The order of the levels of a sum of two powers

In the continuum in three dimensions, H = −∇² + V(r) (ħ = 1, mass ½), with V(r) = r^(3/2) − 1/√r. A level's label starts with its number of radial nodes plus one. In what order do the lowest levels come, and how short a proof does each step have?

Bounds are rounded outwards (lower ones down, upper ones up), and each staircase's heights away from the curve that it bounds, sometimes with an extra margin. Gaps between levels come from the printed numbers.

At a fixed energy ε, w = √r times the radial function obeys w″ = Qw in the variable ln r, with Q = (ℓ + ½)² + r²(V − ε). By Sturm's theorem its zeros count the sector's levels below ε, and raising Q can only remove zeros. So a staircase above Q can prove that one level is below ε, and a staircase below Q that the next is above. The table lists consecutive levels from a validated integration, with the running number of states, not counting spin. It then gives the uncertified kinetic energy, the gap to the next level, between the middles of their intervals and relative to the lower one's kinetic energy, a separating ε, and the fewest steps found for the two staircases, with at most 60 each and round radii.

level | E between | states | ⟨T⟩ | gap | ε | steps
1s | 1.726 and 1.727 | 1 | 1.31 | 132% | 2.6 | 7 + 3
1p | 3.453 and 3.454 | 4 | 1.94 | 68% | 4.1 | 8 + 11
2s | 4.769 and 4.770 | 5 | 2.51 | 9.1% | – | none found
1d | 4.998 and 4.999 | 10 | 2.55 | 49% | 5.4 | 11 + 7
2p | 6.250 and 6.251 | 13 | 3.09 | 6.5% | – | none found
1f | 6.450 and 6.451 | 20 | 3.14 | 33% | 6.8 | 12 + 18
3s | 7.493 and 7.494 | 21 | 3.63 | 4.5% | – | none found
2d | 7.655 and 7.656 | 26 | 3.66 | 5.1% | – | none found
1g | 7.841 and 7.842 | 35 | 3.71 | – | – | –

Three of these pairs of staircases are written out below. On a step of height ±k², let a be k times its length in ln r. Then y = w′/w becomes k(y + k tanh a)/(k + y tanh a) for +k², and k(y − k tan a)/(k + y tan a) for −k². A finite first step starts w at y = k, and the last step adds a zero if it's entered with y < −k. A wall is an infinitely high step, which starts w at zero or ends the count. Each row gives the radius where a step ends, its height (proved in interval arithmetic), a, the new y and the zeros so far. The proof itself uses unrounded a and y.

For 1p < 4.1, Q = 2.25 − r^(3/2) − 4.1r² + r^(7/2), and a staircase above Q must give at least one zero:
r | height | a | y | zeros
0.67 | 2.26 | – | 1.503 | 0
0.95 | 0.11 | 0.1158 | 1.012 | 0
1.2 | −1.54 | 0.2899 | 0.5165 | 0
1.45 | −3.07 | 0.3316 | −0.07871 | 0
2.3 | −4.44 | 0.9721 | −3.351 | 0
2.8 | 2.16 | 0.2891 | −8.191 | 0
3.9 | 49.34 | 2.328 | 9.013 | 1
∞ | wall | – | – | 1

For 2s > 4.1, Q = 0.25 − r^(3/2) − 4.1r² + r^(7/2), and a staircase below Q must give at most one zero:
r | height | a | y | zeros
0.125 | 0.14 | – | 0.3742 | 0
0.24 | −0.1 | 0.2063 | 0.2469 | 0
0.36 | −0.47 | 0.2780 | 0.04646 | 0
0.47 | −0.91 | 0.2543 | −0.1990 | 0
0.61 | −1.58 | 0.3277 | −0.6620 | 0
0.78 | −2.52 | 0.3903 | −1.587 | 0
0.99 | −3.79 | 0.4641 | −4.329 | 0
2.55 | −7.72 | 2.629 | −1.473 | 1
3 | −4.01 | 0.3254 | −2.858 | 1
3.6 | 4.91 | 0.4040 | −3.972 | 1
∞ | 28.8 | – | k ≈ 5.367 | 1

For 1d < 5.4, Q = 6.25 − r^(3/2) − 5.4r² + r^(7/2), and a staircase above Q must give at least one zero:
r | height | a | y | zeros
0.86 | 6.26 | – | 2.502 | 0
1.15 | 2.05 | 0.4161 | 1.816 | 0
1.4 | −0.49 | 0.1377 | 1.265 | 0
1.65 | −2.74 | 0.2720 | 0.6619 | 0
1.9 | −4.8 | 0.3091 | −0.03435 | 0
2.55 | −6.4 | 0.7444 | −2.395 | 0
2.85 | −3.34 | 0.2033 | −3.797 | 0
3.2 | 3.85 | 0.2273 | −5.916 | 0
3.6 | 17.96 | 0.4992 | −11.13 | 0
4.6 | 90.89 | 2.337 | 12.15 | 1
∞ | wall | – | – | 1

For 2p > 5.4, Q = 2.25 − r^(3/2) − 5.4r² + r^(7/2), and a staircase below Q must give at most one zero:
r | height | a | y | zeros
0.47 | 0.8 | – | 0.8944 | 0
0.74 | −1 | 0.4539 | 0.2830 | 0
0.97 | −2.9 | 0.4609 | −0.5197 | 0
1.3 | −5.9 | 0.7113 | −3.203 | 0
3.1 | −11.4 | 2.934 | −2.078 | 1
3.7 | −2.7 | 0.2907 | −4.134 | 1
∞ | 18.6 | – | k ≈ 4.313 | 1

For 1f < 6.8, Q = 12.25 − r^(3/2) − 6.8r² + r^(7/2), and a staircase above Q must give at least one zero:
r | height | a | y | zeros
1.05 | 12.26 | – | 3.501 | 0
1.35 | 4.87 | 0.5546 | 2.564 | 0
1.6 | 1.15 | 0.1822 | 1.927 | 0
1.8 | −2 | 0.1666 | 1.374 | 0
2 | −4.37 | 0.2203 | 0.7900 | 0
2.25 | −6.46 | 0.2994 | 0.005030 | 0
2.9 | −8.34 | 0.7329 | −2.590 | 0
3.2 | −4.48 | 0.2084 | −4.098 | 0
3.5 | 2.62 | 0.1450 | −6.084 | 0
4 | 23.46 | 0.6468 | −11.69 | 0
5 | 110.58 | 2.347 | 14.94 | 1
∞ | wall | – | – | 1

For 3s > 6.8, Q = 0.25 − r^(3/2) − 6.8r² + r^(7/2), and a staircase below Q must give at most two zeros:
r | height | a | y | zeros
0.12 | 0.1 | – | 0.3162 | 0
0.195 | −0.1 | 0.1535 | 0.2315 | 0
0.275 | −0.4 | 0.2174 | 0.08489 | 0
0.35 | −0.8 | 0.2157 | −0.1088 | 0
0.42 | −1.2 | 0.1997 | −0.3374 | 0
0.51 | −1.8 | 0.2605 | −0.7449 | 0
0.61 | −2.6 | 0.2887 | −1.418 | 0
0.71 | −3.5 | 0.2840 | −2.523 | 0
0.85 | −4.9 | 0.3984 | −6.639 | 0
1.4 | −11.5 | 1.692 | 1.241 | 1
1.65 | −14.7 | 0.6299 | −1.257 | 1
1.9 | −17.5 | 0.5902 | −5.082 | 1
3.2 | −21.6 | 2.423 | −0.5190 | 2
3.5 | −16.5 | 0.3640 | −2.172 | 2
3.8 | −9.4 | 0.2521 | −3.624 | 2
4.2 | 1.6 | 0.1266 | −5.419 | 2
4.7 | 23.5 | 0.5453 | −6.773 | 2
∞ | 64.9 | – | k ≈ 8.056 | 2